Casimir bounds for Ni₄Cu₂ as a doubly bridged pair of triangles

Sites 1, 3, 5, 6 are Ni²⁺ (s = 1); sites 2, 4 are Cu²⁺ (s = 1/2). H = Σ J Sᵢ·Sⱼ over 8 bonds (model values, cm⁻¹):
J = 40 on 1–2, 2–3, 2–5, 3–4, 4–5, 4–6
J = 20 on 1–3, 5–6
Bound E₀, the lowest of its 324 energies, by splitting H into solvable pieces.

Bounds are rounded outwards (lower ones down, upper ones up). Gaps, the slack and its shares come from the printed numbers.

If H is a sum of pieces, E₀ is at least the sum of their lowest eigenvalues. S(A) sums the spins on the sites A, so S(A)² = Σ s(s+1) + 2Σ Sᵢ·Sⱼ. Two such spins of sizes a and b, coupled to c (written a ⊗ b → c), have S(A)·S(B) = [c(c+1) − a(a+1) − b(b+1)]/2. Images are under (1 6)(2 4)(3 5).

Minimizing each bond, E₀ ≥ −6×40×(1/2)×(1 + 1) − 2×20×1×(1 + 1) = −320. That would need S₂·S(1,3,5) = −3×1 = −3, below its minimum −2.

A star is a site with some of its neighbours. A linear program shares the couplings among stars:
  30 S₂·S(1,3,5) ≥ −30×(1/2)×(3 + 1) = −60; likewise S₄·S(3,5,6)
  10 S₃·S(1,2,4) ≥ −10×1×(2 + 1) = −30; likewise S₅·S(2,4,6)
  10 S₁·S(2,3) ≥ −10×1×(3/2 + 1) = −25; likewise S₆·S(4,5)
Pairs in several pieces get their full J: 30 + 10 = 40 on 1–2, 2–3, 2–5; 2×10 = 20 on 1–3 (and pairs equivalent by symmetry). So E₀ ≥ −2×60 − 2×30 − 2×25 = −230. No weights do better: ⟨Sᵢ·Sⱼ⟩ = −0.75 on 1–2, 2–5, 3–4, 4–6; −1.75 on 1–3, 5–6; −0.5 on 2–3, 4–5 obeys all such inequalities at this energy. But it makes S(1,2,3)² = 4.75 + 2×(−0.75 − 1.75 − 0.5) = −1.25, below its minimum 0.75.

Adding triangles:
  10 S(1,2,3)² ≥ 10×(1/2)×(3/2) = 7.5; likewise S(4,5,6)²
  20 S₂·S(1,5) ≥ −20×(1/2)×(2 + 1) = −30; likewise S₄·S(3,6)
  20 S₂·S(3,5) ≥ −20×(1/2)×(2 + 1) = −30; likewise S₄·S(3,5)
Pairs in several pieces get their full J: 2×20 = 40 on 1–2, 2–3, 2–5 (and pairs equivalent by symmetry). Subtract the squares' s(s+1) terms, 40×2 + 20×0.75 = 95. So E₀ ≥ 2×7.5 − 2×30 − 2×30 − 95 = −200. Bicliques such as S(2,4)·S(3,5) gain nothing.

S(A)², S(B)² and S(A)·S(B) commute, so mixed pieces are solvable too, bonded or not:
  40 S₂·S(1,3,5) + 5 S(1,3,5)² is least at 1/2 ⊗ 2 → 3/2: 40×(−1.5) + 5×6 = −30 [2 images]
  −10 S₃·S(5,6) + 5 S(5,6)² is least at 1 ⊗ 1 → 2: −10×1 + 5×2 = 0 [2 images]
Pairs in several pieces get their full J: 2×10 = 20 on 1–3; 10 − 10 = 0 on 1–5; 2×10 − 2×10 = 0 on 3–5 (and pairs equivalent by symmetry). Subtract the squares' s(s+1) terms, 50×2 = 100. So E₀ ≥ −2×30 − 100 = −160.

Any state's mean energy bounds E₀ from above. A collinear state with 2, 4 down frustrates 1–3, 5–6 and gives −6×20 + 2×20 = −80. In a coupled state Sᵢ acts as gᵢS(A) (projection theorem), with g = 1 at first. Joining A to B adds the energy K times the product S(A)·S(B), where K = Σ J gᵢgⱼ over the bonds between them:
  Align S(2,6) to 3/2: g = 1/3 for s = 1/2 and 2/3 for s = 1.
  S₃ with S₄, 1 ⊗ 1/2 → 1/2: product (0.75 − 2 − 0.75)/2 = −1, K = 40, energy −40; g scales by (2 − 1)/0.75 = 4/3 and −1/3.
  S₁ with S(3,4), 1 ⊗ 1/2 → 1/2: product (0.75 − 2 − 0.75)/2 = −1, K = 20×(4/3) = 80/3, energy −80/3; g scales by (2 − 1)/0.75 = 4/3 and −1/3.
  S(1,3,4) with S₅, 1/2 ⊗ 1 → 3/2: product (3.75 − 0.75 − 2)/2 = 0.5, K = 40×(1/9) = 40/9, energy 20/9; g scales by (0.75 + 0.5)/3.75 = 1/3 and 2/3.
  S(1,3,4,5) with S(2,6), 3/2 ⊗ 3/2 → 0: product (0 − 3.75 − 3.75)/2 = −3.75, K = 40×(1/3)×(4/9) + 40×(−4/27)×(1/3) + 40×(1/27)×(2/3) + 40×(1/3)×(2/3) + 20×(2/3)×(2/3) = 1840/81, energy −2300/27.
So E₀ ≤ −40 − 80/3 + 20/9 − 2300/27 = −4040/27, with S = 0.

method | certified E₀ | relative gap to −159.391
8 bonds | ≥ −320.00 | 101%
+ 18 stars | ≥ −230.00 | 44%
+ 2 triangles | ≥ −200.00 | 25%
+ 1 biclique | ≥ −200.00 | 25%
4 pieces as above | ≥ −160.00 | 0.38%
SDP, ⟨O†O⟩ ≥ 0 for O linear in the spins (9 moments, <0.1 s) | ≥ −237.98 | 49%
SDP, O quadratic (60 moments, <0.1 s) | ≥ −162.62 | 2.0%
collinear | ≤ −80.00 | 50%
coupled | ≤ −149.62 | 6.1%
diagonalization (blocks ≤ 21, <0.1 s) | −159.392 to −159.391 | 0

Uncertified ⟨Sᵢ·Sⱼ⟩, averaged over images, in the ground state (coupled state in brackets): −0.225 (−0.324) on 1–2, −1.471 (−1.500) on 1–3, −0.174 (0.120) on 2–3, −0.858 (−0.917) on 2–5. The last split's slack, −159.391 + 160 = 0.609, divides among its pieces by how far their means in that state (from unrounded correlations) exceed their minima:
piece | mean | minimum | share with images
−10 S₃·S(5,6) + 5 S(5,6)² | 0.267 | 0 | 88%
40 S₂·S(1,3,5) + 5 S(1,3,5)² | −29.962 | −30 | 12%

Diagonalization finds S = 0 for the ground state. It puts other total spins, led by 1, above −154.26, so at least 5.131 cm⁻¹ higher.